Building the Kantorovich potential of five electrons on 10 sites of a kagome lattice

A finite lattice model has five electrons, at most one per site. Along two unit vectors at 60°, the sites are A (0,0), B (2,0), C (0,1), D (1,1), E (2,1), F (3,1), G (4,1), H (0,2), J (2,2), K (2,3):

  A   B
   C D E F G
    H   J
         K

The Coulomb pair energy 120/r is rounded to w = 120, 69, 60, 45, 40, 35, 33, 30, 28, 26 at squared distances r² = 1, 3, 4, 7, 9, 12, 13, 16, 19, 21. The mean occupations are ρ = A 0.6, B 0.2, C 0.4, D 0.6, E 0.6, F 0.6, G 0.4, H 0.6, J 0.6, K 0.4. A plan is a mixture of configurations (lists of occupied sites) with these means, and V is the least mean repulsion of any plan. No quantum state with these occupations has less.

The pair energies are
   B   C   D   E   F   G   H   J   K
A 60 120  69  45  33  26  60  35  28
B     69 120 120  69  45  60  60  40
C        120  60  40  30 120  45  35
D            120  60  40 120  69  45
E                120  60  69 120  60
F                    120  45 120  69
G                         33  69  60
H                             60  45
J                                120

Given any potential u on the sites, call a configuration's repulsion minus its sum of u its net energy. If c is the lowest of the 252 net energies, averaging gives V ≥ c + Σ u_i ρ_i. Start from the Hartree potential Σ_{j≠i} w_ij ρ_j, rounded: u = A 227, B 355, C 343, D 369, E 380, F 332, G 254, H 304, J 348, K 266. The lowest is BCEGK, with c = 579 − 355 − 343 − 380 − 254 − 266 = −1019, so V ≥ −1019 + 1592.2 = 573.2.

If every lowest configuration has at most k electrons in a set S, but ρ(S) > k, raising u on S by δ gains δ(ρ(S) − k), until a fuller configuration ties. Each step scans many sets for an S with a large gain. It lists the configurations that are lowest, then one that ties with them soonest and its present net energy.
1. S = ADEH has ρ = 2.4 but gets 1 from BCEGK. ABEHK has 3 there, at 587 − 227 − 355 − 380 − 304 − 266 = −945, so δ = 74/2 = 37. Now u = (264, 355, 343, 406, 417, 332, 254, 341, 348, 266), c = −1056, V ≥ 625.
2. S = DFJ has ρ = 1.8 but gets at most 1 from ABEHK, AEGHK, BCEGK, CDEGK. BCDGJ has 2 there, at 667 − 355 − 343 − 406 − 254 − 348 = −1039, so δ = 17. Now u = (264, 355, 343, 423, 417, 349, 254, 341, 365, 266), c = −1073, V ≥ 638.6.
3. S = EH has ρ = 1.2 but gets at most 1 from BCDGJ, CDEGK. AEGHJ has 2 there, at 577 − 264 − 417 − 254 − 341 − 365 = −1064, so δ = 9. Now u = (264, 355, 343, 423, 426, 349, 254, 350, 365, 266), c = −1082, V ≥ 640.4.
4. S = ADF has ρ = 1.8 but gets 1 from AEGHJ, CDEGK. ABFHJ has 2 there, at 602 − 264 − 355 − 349 − 350 − 365 = −1081, so δ = 1. Now u = (265, 355, 343, 424, 426, 350, 254, 350, 365, 266), c = −1083, V ≥ 641.2.
5. S = CEFJ has ρ = 2.2 but gets 2 from ABFHJ, ADFHJ, AEFHK, AEGHJ, CDEGK. CDEFK has 3 there, at 729 − 343 − 424 − 426 − 350 − 266 = −1080, so δ = 3. Now u = (265, 355, 346, 424, 429, 353, 254, 350, 368, 266), c = −1089, V ≥ 641.8.

The lowest configurations can now be mixed into ρ, and such a plan attains the bound:
probability | configuration | repulsion | sum of u
0.2 | ABFHJ | 60 + 33 + 60 + 35 + 69 + 60 + 60 + 45 + 120 + 60 = 602 | 1691
0.2 | ADFHJ | 69 + 33 + 60 + 35 + 60 + 120 + 69 + 45 + 120 + 60 = 671 | 1760
0.2 | AEGHJ | 45 + 26 + 60 + 35 + 60 + 69 + 120 + 33 + 69 + 60 = 577 | 1666
0.2 | CDEFK | 120 + 60 + 40 + 35 + 120 + 60 + 45 + 120 + 60 + 69 = 729 | 1818
0.2 | CDEGK | 120 + 60 + 30 + 35 + 120 + 40 + 45 + 60 + 60 + 60 = 630 | 1719
Hence V = 0.2·602 + 0.2·671 + 0.2·577 + 0.2·729 + 0.2·630 = 641.8, which is 154.2 below the mean field, Σ_{i<j} w_ij ρ_i ρ_j = 796. Relative to that 154.2, the gap was 44% initially, 11% after step 1, 0.91% after step 3 and 0.39% after step 4.

Since c doesn't depend on ρ, the same u is a tangent bound for every other density:
charge moved | tangent bound | exact | an optimal plan
0.2 from B to E | 641.8 + 0.2·74 = 656.6 | 656.6 | 0.4 AEGHJ + 0.4 CDEFK + 0.2 ADFHJ
0.2 from D to F | 641.8 − 0.2·71 = 627.6 | 639 | 0.2 ABFHJ + 0.2 AEFHK + 0.2 AEGHJ + 0.2 CDEFK + 0.2 CDFGJ
0.4 from H to D | 641.8 + 0.4·74 = 671.4 | 673.8 | 0.4 ADEFK + 0.2 ADFHJ + 0.2 BCDGJ + 0.2 CDEGJ
0.4 from K to E | 641.8 + 0.4·163 = 707 | 719 | 0.4 CDEGJ + 0.2 ABEFH + 0.2 ADEFH + 0.2 AEFHJ